Casimir bounds for spins 1 and 2 on a triangular orthobicupola

Sites 1…6 have spin s = 1; sites 7…12 have spin s = 2. H = Σ J Sᵢ·Sⱼ over 24 bonds:
J = 4 on 1–2, 1–6, 2–3, 3–4, 4–5, 5–6
J = 1 on 1–7, 1–10, 2–7, 2–10, 3–8, 3–11, 4–8, 4–11, 5–9, 5–12, 6–9, 6–12
J = −1 on 7–8, 7–9, 8–9, 10–11, 10–12, 11–12
Bound E₀, the lowest of its 1.1×10⁷ energies, by splitting H into solvable pieces.

Bounds are rounded outwards (lower ones down, upper ones up). Gaps, the slack and its shares come from the printed numbers.

If H is a sum of pieces, E₀ is at least the sum of their lowest eigenvalues. S(A) sums the spins on the sites A, so S(A)² = Σ s(s+1) + 2Σ Sᵢ·Sⱼ. Two such spins of sizes a and b, coupled to c (written a ⊗ b → c), have S(A)·S(B) = [c(c+1) − a(a+1) − b(b+1)]/2. Images are under the 12 symmetries generated by (7 10)(8 11)(9 12), (1 2)(3 6)(4 5)(8 9)(11 12) and (1 3 5)(2 4 6)(7 8 9)(10 11 12).

Minimizing each bond, E₀ ≥ −6×4×1×(1 + 1) − 12×1×(2 + 1) − 6×2×2 = −108. That would need S₁·S(2,6,7,10) = −2×2 − 2×3 = −10, below its minimum −7.

A star is a site with some of its neighbours. A linear program shares the couplings among stars:
  S₁·S(2,6,7) ≥ −1×(4 + 1) = −5 [12 images]
  −S₇·S₈ ≥ −2×2 = −4; likewise S₇·S₉, S₈·S₉, S₁₀·S₁₁, S₁₀·S₁₂ and S₁₁·S₁₂
Pairs in several pieces get their full J: 4×1 = 4 on 1–2, 1–6 (and pairs equivalent by symmetry). So E₀ ≥ −12×5 − 6×4 = −84. Triangles such as S(1,2,7)² gain nothing. Bicliques such as S(1,2)·S(7,10) gain nothing.

S(A)², S(B)² and S(A)·S(B) commute, so mixed pieces are solvable too, bonded or not:
  0.56 S(1,2)·S(3,6,7,10) + 1.02 S(1,2)² + 0.045 S(3,6,7,10)² is least at 0 ⊗ 0 → 0: 0.56×0 + 1.02×0 + 0.045×0 = 0 [3 images]
  0.09 S(1,6)·S(7,8,11,12) + 0.39 S(1,6)² is least at 1 ⊗ 8 → 7: 0.09×(−9) + 0.39×2 = −0.03 [6 images]
  −0.02 S(1,7)·S(3,4,5,9) + 0.005 S(1,7)² + 0.01 S(3,4,5,9)² is least at 3 ⊗ 3 → 6: −0.02×9 + 0.005×12 + 0.01×12 = 0 [12 images]
  −0.16 S(7,8)·S(5,6,9) − 0.31 S(7,8)² + 0.16 S(5,6,9)² is least at 4 ⊗ 2 → 6: −0.16×8 − 0.31×20 + 0.16×6 = −6.52 [6 images]
  0.62 S₁·S(2,6) − 0.26 S(2,6)² is least at 1 ⊗ 2 → 1: 0.62×(−3) − 0.26×6 = −3.42 [6 images]
  −0.01 S₁·S₄ ≥ −0.01×1×1 = −0.01; likewise S₂·S₅ and S₃·S₆
  −0.02 S₇·S₈ ≥ −0.02×2×2 = −0.08; likewise S₇·S₉, S₈·S₉, S₁₀·S₁₁, S₁₀·S₁₂ and S₁₁·S₁₂
  −0.09 S₇·S₁₀ ≥ −0.09×2×2 = −0.36; likewise S₈·S₁₁ and S₉·S₁₂
Pairs in several pieces get their full J: 2.04 + 2×0.62 + 2×0.32 + 4×0.02 = 4 on 1–2; 0.56 + 2×0.02 − 4×0.02 − 0.52 = 0 on 1–3; 0.09 − 0.01 − 4×0.02 = 0 on 1–4; 2×0.78 + 2×0.62 + 2×0.56 + 4×0.02 = 4 on 1–6; 0.56 + 0.32 + 0.09 + 0.02 + 0.01 = 1 on 1–7; 2×0.09 + 0.02 − 2×0.02 − 0.16 = 0 on 1–8, 1–9; −3×0.02 − 2×0.16 − 0.62 = −1 on 7–8; 0.09 − 0.09 = 0 on 7–10 (and pairs equivalent by symmetry). Subtract the squares' s(s+1) terms, 10.29×2 − 2.31×6 = 6.72. So E₀ ≥ −6×0.03 − 6×6.52 − 6×3.42 − 3×0.01 − 6×0.08 − 3×0.36 − 6.72 = −68.13.

Any state's mean energy bounds E₀ from above. A collinear state with 2, 4, 6 down frustrates 1–7, 1–10, 3–8, 3–11, 5–9, 5–12 and gives −12×4 − 6×2 + 6×2 = −48. In a coupled state Sᵢ acts as gᵢS(A) (projection theorem), with g = 1 at first. Joining A to B adds the energy K times the product S(A)·S(B), where K = Σ J gᵢgⱼ over the bonds between them:
  Align S(1,3) to 2: g = 1/2.
  Align S(4,6) to 2: g = 1/2.
  Align S(7…12) to 12: g = 1/6, inner bonds −6×1×4 = −24.
  S(1,3) with S₂, 2 ⊗ 1 → 1: product (2 − 6 − 2)/2 = −3, K = 2×4×(1/2) = 4, energy −12; g scales by (6 − 3)/2 = 3/2 and −1/2.
  S(1,2,3) with S₅, 1 ⊗ 1 → 2: product (6 − 2 − 2)/2 = 1, K = 0, energy 0; g scales by 1/2 and 1/2.
  S(1,2,3,5) with S(4,6), 2 ⊗ 2 → 1: product (2 − 6 − 6)/2 = −5, K = 2×4×(3/8)×(1/2) + 2×4×(1/2)×(1/2) = 3.5, energy −17.5; g scales by 1/2 and 1/2.
  S(1…6) with S(7…12), 1 ⊗ 12 → 11: product (132 − 2 − 156)/2 = −13, K = 4×1×(1/6)×(3/16) + 2×1×(−1/8)×(1/6) + 6×1×(1/6)×(1/4) = 1/3, energy −13/3.
So E₀ ≤ −24 − 12 − 17.5 − 13/3 = −347/6, with S = 11.

method | certified E₀ | relative gap to −60.222
24 bonds | ≥ −108.000 | 79%
+ 132 stars | ≥ −84.000 | 39%
+ 8 triangles | ≥ −84.000 | 39%
+ 9 bicliques | ≥ −84.000 | 39%
45 pieces as above | ≥ −68.130 | 13%
best mixed pieces found on pairs, ≤ 6 connected sites, stars or bicliques (<0.1 s) | ≥ −67.786 | 13%
SDP, ⟨O†O⟩ ≥ 0 for O linear in the spins (10 moments, <0.1 s) | ≥ −88.501 | 47%
SDP, O quadratic (236 moments, 0.3 s) | ≥ −61.083 | 1.4%
collinear | ≤ −48.000 | 20%
coupled | ≤ −57.833 | 4.0%
matrix-product state (80 multiplets kept, S = 11, 2 s) | ≤ −60.222 | 0

Uncertified ⟨Sᵢ·Sⱼ⟩, averaged over images, in the matrix-product state (coupled state in brackets): −1.29 (−1.23) on 1–2, −1.33 (−1.23) on 1–6, −0.41 (−0.36) on 1–7, 3.98 (4.00) on 7–8. The last split's slack, −60.222 + 68.13 = 7.908, divides among its pieces by how far their means in that state (from unrounded correlations) exceed their minima:
piece | mean | minimum | share with images
0.56 S(1,2)·S(3,6,7,10) + 1.02 S(1,2)² + 0.045 S(3,6,7,10)² | 0.91 | 0 | 35%
0.62 S₁·S(2,6) − 0.26 S(2,6)² | −3.114 | −3.42 | 23%
0.09 S(1,6)·S(7,8,11,12) + 0.39 S(1,6)² | 0.27 | −0.03 | 23%
−0.16 S(7,8)·S(5,6,9) − 0.31 S(7,8)² + 0.16 S(5,6,9)² | −6.327 | −6.52 | 15%
−0.02 S(1,7)·S(3,4,5,9) + 0.005 S(1,7)² + 0.01 S(3,4,5,9)² | 0.027 | 0 | 4%
−0.01 S₁·S₄ | 0.008 | −0.01 | 1%
−0.02 S₇·S₈ | −0.0796 | −0.08 | <0.5%
−0.09 S₇·S₁₀ | −0.3599996 | −0.36 | <0.5%
Rounding makes the shares total 101%.